The electric field gradient at O′ in ozonide from energy bounds alone

Ozonide, O₃⁻, lies in the yz plane, with z pointing from O along the bisector of its two equal bonds. It has O–O′ = 1.35 Å and ∠O′OO′ = 116°. Ĥ is the Coulomb Hamiltonian of 17 electrons (8 more are frozen) in 11 orbitals: 2b₂² 4a₁² 5a₁² 3b₂² 1b₁² 4b₂² 1a₂² 6a₁² 2b₁¹ of Hartree–Fock (ROHF) in aug-cc-pVDZ, and the 2 virtual combinations closest to the STO-3G space. Its rounded integrals define a finite-basis problem, not the continuum one. Energies are in mEh, with totals counted from E(ROHF) = −224.388 Eh. The spin-averaged Fock levels are 2b₂ −1049 (81% on O′), 4a₁ −785 (64% on O′), 5a₁ −452 (54% on O), 3b₂ −431 (64% on O′), 1b₁ −409 (59% on O′), 4b₂ −214 (99% on O′), 1a₂ −212 (100% on O′), 6a₁ −211 (83% on O′), 2b₁ 52 (61% on O), 7a₁ 643 (66% on O′) and 5b₂ 737 (56% on O′). Percentages are uncertified weights of orbitals on sets of like atoms and, below, of vectors in excitations i → a of the ROHF determinant (only the largest are listed).

ψ is the lowest of 1350 ²B₁ states (in C₂v), and A is the electric field gradient at O′, Σq(3x² − r²)/r⁵ over all other charges q, about that nucleus, averaged over the 2 such atoms (in a.u.). Operators are projected on these states. Enclose ⟨A⟩ in ψ from the concavity of the lowest energy of Ĥ + λA, using a sharp floor under the second level and these trial states, found anew at each λ in fixed orbitals: Ritz vectors in the Hartree–Fock determinant's Krylov spaces. Bounds are rounded outwards. Widths are taken from the printed bounds; other table entries, intermediate steps and diagnostics use unrounded values.

As exceptions, the worked example's bounds on ⟨A⟩, its δ, each λ* and ratios quoted in the text come from the printed numbers. The Ritz bound U is rounded up, and Temple's L down.

Shell by shell, ROHF gives −0.248 (nuclei and frozen electrons) + 2×0.043 (2b₂) + 2×0.047 (4a₁) + 2×0.339 (5a₁) + 2×0.417 (3b₂) − 2×0.873 (1b₁) + 2×0.881 (4b₂) − 2×1.644 (1a₂) + 2×0.720 (6a₁) − 0.750 (2b₁) ≈ −1.14. A's spectrum lies between A₋ = −4 and A₊ = 8.4. With ψ as a trial state, the lowest ²B₁ level of Ĥ + λ(A + 1.1) obeys E₀(λ) ≤ E₀(0) + λ(⟨A⟩ + 1.1). So ⟨A⟩ is enclosed by a Ritz bound U ≥ E₀(0) and Temple's L = E − σ²/(β − E) ≤ E₀(±λ), where E and σ are a trial state's mean energy and spread. β is the second level (at λ = 0, 67% 1b₁ → 2b₁) rounded down, and is proved by an untimed Cholesky factorization after lifting the lowest state. λ is in mEh per a.u.

Krylov 6 (6 functions) has U = −119.39. At λ = 50, L = −115.105 − 20.899²/(161 + 115.105) ≈ −116.69, so ⟨A⟩ ≥ −1.1 + (−116.69 + 119.39)/50 ≈ −1.05. At λ = −50, L = −150.959 − 72.989²/(138 + 150.959) ≈ −169.40, so ⟨A⟩ ≤ −1.1 + (−119.39 + 169.40)/50 ≈ −0.09.
λ | E | σ | β | L | ⟨A⟩
−200 | −349.96 | 84.5 | −555 | none | –
−100 | −204.31 | 72.2 | 11 | −228.50 | ≤ 0.00
−50 | −150.96 | 73.0 | 138 | −169.40 | ≤ −0.09
−20 | −128.79 | 63.1 | 146 | −143.28 | ≤ 0.10
−10 | −123.52 | 56.8 | 147 | −135.47 | ≤ 0.51
0 | −119.40 | 49.3 | 148 | −128.48 | –
10 | −116.44 | 40.9 | 150 | −122.73 | ≥ −1.44
20 | −114.62 | 32.7 | 152 | −118.62 | ≥ −1.07
50 | −115.11 | 20.9 | 161 | −116.69 | ≥ −1.05
100 | −133.24 | 46.8 | 184 | −140.13 | ≥ −1.31
200 | −218.13 | 58.8 | 124 | −228.23 | ≥ −1.65

Summed over excited states, the uncertified curvature −E₀″(0) is χ = 2×1.12²/270 (67% 1b₁ → 2b₁) + 2×0.253²/320 (61% 6a₁ → 7a₁) + … ≈ 0.0110. If the uncertainty δ = U − L(0) = 9.09 and χ stayed constant, ±λ would give a width of 2δ/λ + χλ, which is least, 0.89, at λ* = √(18.18/0.0110) ≈ 41. Of the actual 0.96, rounding aside, about 57% comes from curvature, 35% from the errors of L and the rest from the error of U. Upper bounds E cannot replace L: doing so at λ = ±5 would claim [−0.776, −0.717], and miss the true −0.700.

For each trial space, trying round λ in a range set by λ*, the excitation gap and A's spread, and with the width in units of 0.440, the distance from ROHF's −1.140 to the uncertified true −0.700:
trial | dimension | ms each | δ | λ* | best λ tried | lower | upper | width
ROHF | 1 | <0.1 | 1200 | 470 | 200, −50 | A₋ | A₊ | 28
Krylov 2 | 2 | 5 | 120 | 150 | 100, −50 | −2.4 | 2.3 | 11
Krylov 4 | 4 | 11 | 22 | 63 | ±50 | −1.3 | 0.8 | 4.8
Krylov 6 | 6 | 15 | 9.1 | 41 | ±50 | −1.05 | −0.09 | 2.2
Krylov 8 | 8 | 22 | 2.2 | 20 | ±20 | −0.89 | −0.47 | 0.95
Krylov 12 | 12 | 31 | 0.038 | 2.6 | ±2 | −0.731 | −0.670 | 0.14
Krylov 16 | 16 | 41 | 0.0010 | 0.43 | ±0.5 | −0.7051 | −0.6955 | 0.022

From Krylov 6 to Krylov 16, δ shrinks 9100-fold and the width 100-fold. The ROHF value, −1.13963, is first excluded by Krylov 6, and Krylov 16 proves that correlation in this space raises ⟨A⟩ by 0.4345 to 0.4442 a.u. ⟨A⟩ is negative, as Krylov 6 is the first to prove. Of the uncertified shift, 0.440, changes of occupation (chiefly 3b₂ −0.047, 1b₁ −0.043, 2b₁ +0.072, 7a₁ +0.075 and 5b₂ +0.062) supply 0.092. The other 0.348 is off-diagonal, A_pq times the density matrix, with its largest terms from 1b₁–2b₁ (2×0.842×0.135 ≈ 0.23), 3b₂–5b₂ (2×0.531×0.0384 ≈ 0.041) and 6a₁–7a₁ (2×0.173×0.108 ≈ 0.037).

Varying ∠O′OO′, with new orbitals but λ kept near its best value above, Krylov 16 gives:
∠O′OO′ | ROHF value | β − U | δ | λ | lower | upper
90° | −1.11 | 259 | 0.00077 | ±0.5 | −0.6839 | −0.6753
116° | −1.14 | 269 | 0.0010 | ±0.5 | −0.7051 | −0.6955
120° | −1.16 | 268 | 0.0011 | ±0.5 | −0.7186 | −0.7085
140° | −1.34 | 216 | 0.013 | ±2 | −0.829 | −0.792
160° | −1.57 | 129 | 0.14 | ±2 | −1.07 | −0.90

So ⟨A⟩ falls at each step from 90° to 160°.